Nine quantum particles joined as a tree with six leaves: bounds from springs

Nine distinguishable particles of mass 1, except that number 2 has mass 4, move in the one-dimensional continuum at zero total momentum. They are bonded along 12, 13, 24, 26, 27, 28, 29, 45, and H = Σpᵢ²/2mᵢ + Σ_bonds v(r), with ħ = 1. Bound the ground-state energy E for v = √r and v = r⁴.

Bounds are rounded outwards (lower ones down, upper ones up), and the constants in their formulas in the safe direction. Percentages come from the printed numbers.

If the kinetic energy is at least Σap², with each p conjugate to its bond, then E is at least the sum of the lowest levels e(a) of ap² + v. The naive split divides each particle's 1/2m equally among its bonds. Any springs kr²/2 on the bonds give a split that wastes nothing: if their ground state has ⟨r²⟩ = (1/2)D on a bond, then a = kD²/2 and p = Σₗ⟨rₗ·r⟩pₗ/⟨r²⟩ (optimized Hall–Post). In the tables D, a and e are rounded down in turn, and sums count each bond of a row. For k = 1 the normal modes' z = ω² solve (2z − 1)(z − 1)³(z − 2)(z − 3)(z² − 3z + 1) = 0, and are 0.382, 0.500, 1, 1, 1, 2, 2.62, 3, so Σω = ΣD ≈ 9.09.
bonds | naive a | D | a
12, 24 | 1/4 + 1/48 = 13/48 | 1.00575 | 0.50576
13, 45 | 1/4 + 1/2 = 3/4 | 1.34721 | 0.90748
26, 27, 28, 29 | 1/48 + 1/2 = 25/48 | 1.09587 | 0.60046

For v = √r, scaling gives e(a) ≥ 1.05961 a^(1/5). The best springs obey k ∝ 1/D^(3/4), solved by iteration (0.07 s) and rounded.
bond | naive e | e at k = 1 | tuned k | D | a | e
12 (×2) | 0.8159 | 0.92455 | 1 | 1.01915 | 0.51933 | 0.92946
13 (×2) | 1.0003 | 1.03923 | 0.72 | 1.57128 | 0.88881 | 1.03492
26 (×4) | 0.9300 | 0.95684 | 0.92 | 1.14222 | 0.60014 | 0.95674
Summing over bonds gives E ≥ 7.3524 (naive), 7.75492 (k = 1) and 7.75572 (tuned k). Parabolas α + 0.741 kr²/2 that touch v lie above it, so envelope theory gives Σα + (1/2)Σω ≤ 5.4891 + 4.2522 × √0.741, and E ≤ 9.1495. A Gaussian with variances sD has ⟨H⟩ ≤ 1.0631/s + 6.8931 s^(1/4), so E ≤ 7.8230 at s = 0.679. Write it as exp(−ρ²/4s). Any function of this hyperradius ρ sees at most −0.53155∇² + 4.1977 √ρ in 8 dimensions, the operator that reproduces those terms, so E ≤ 7.8076. On a tree, a product of two-body ground states has no cross terms, so E ≤ 6 e(5/8) + 2 e(1) ≤ 7.9066, as e(1) ≤ 1.05962.
Thus 7.75572 ≤ E ≤ 7.8076. Relative to the best upper bound, the three splits fall short by 5.8%, 0.67% and 0.66%, and the envelope misses by 17%. Tuning the springs closes 2% of the gap left at k = 1.

For v = r⁴, scaling gives e(a) ≥ 1.06036 a^(2/3). The best springs obey k ∝ D, solved by iteration (0.09 s) and rounded.
bond | naive e | e at k = 1 | tuned k | D | a | e
12 (×2) | 0.4438 | 0.67310 | 0.82 | 1.10132 | 0.49729 | 0.66556
13 (×2) | 0.8753 | 0.99390 | 1 | 1.35484 | 0.91779 | 1.00141
26 (×4) | 0.6864 | 0.75470 | 0.87 | 1.17513 | 0.60070 | 0.75490
Summing over bonds gives E ≥ 5.3838 (naive), 6.35280 (k = 1) and 6.35354 (tuned k). Parabolas α + 1.94 kr²/2 that touch v lie below it, so envelope theory gives Σα + (1/2)Σω ≥ −1.4990 + 4.3026 × √1.94, and E ≥ 4.4938. A Gaussian with variances sD has ⟨H⟩ ≤ 1.0757/s + 34.863 s², so E ≤ 6.4817 at s = 0.249. Functions of its hyperradius see at most −0.53785∇² + 0.43579 ρ⁴ in 8 dimensions, so E ≤ 6.4398. On a tree, a product of two-body ground states has no cross terms, so E ≤ 6 e(5/8) + 2 e(1) ≤ 6.7716, as e(1) ≤ 1.06037.
Thus 6.35354 ≤ E ≤ 6.4398. Relative to the best upper bound, the three splits fall short by 16%, 1.4% and 1.3%, and the envelope misses by 30%. Tuning the springs closes under 1% of the gap left at k = 1.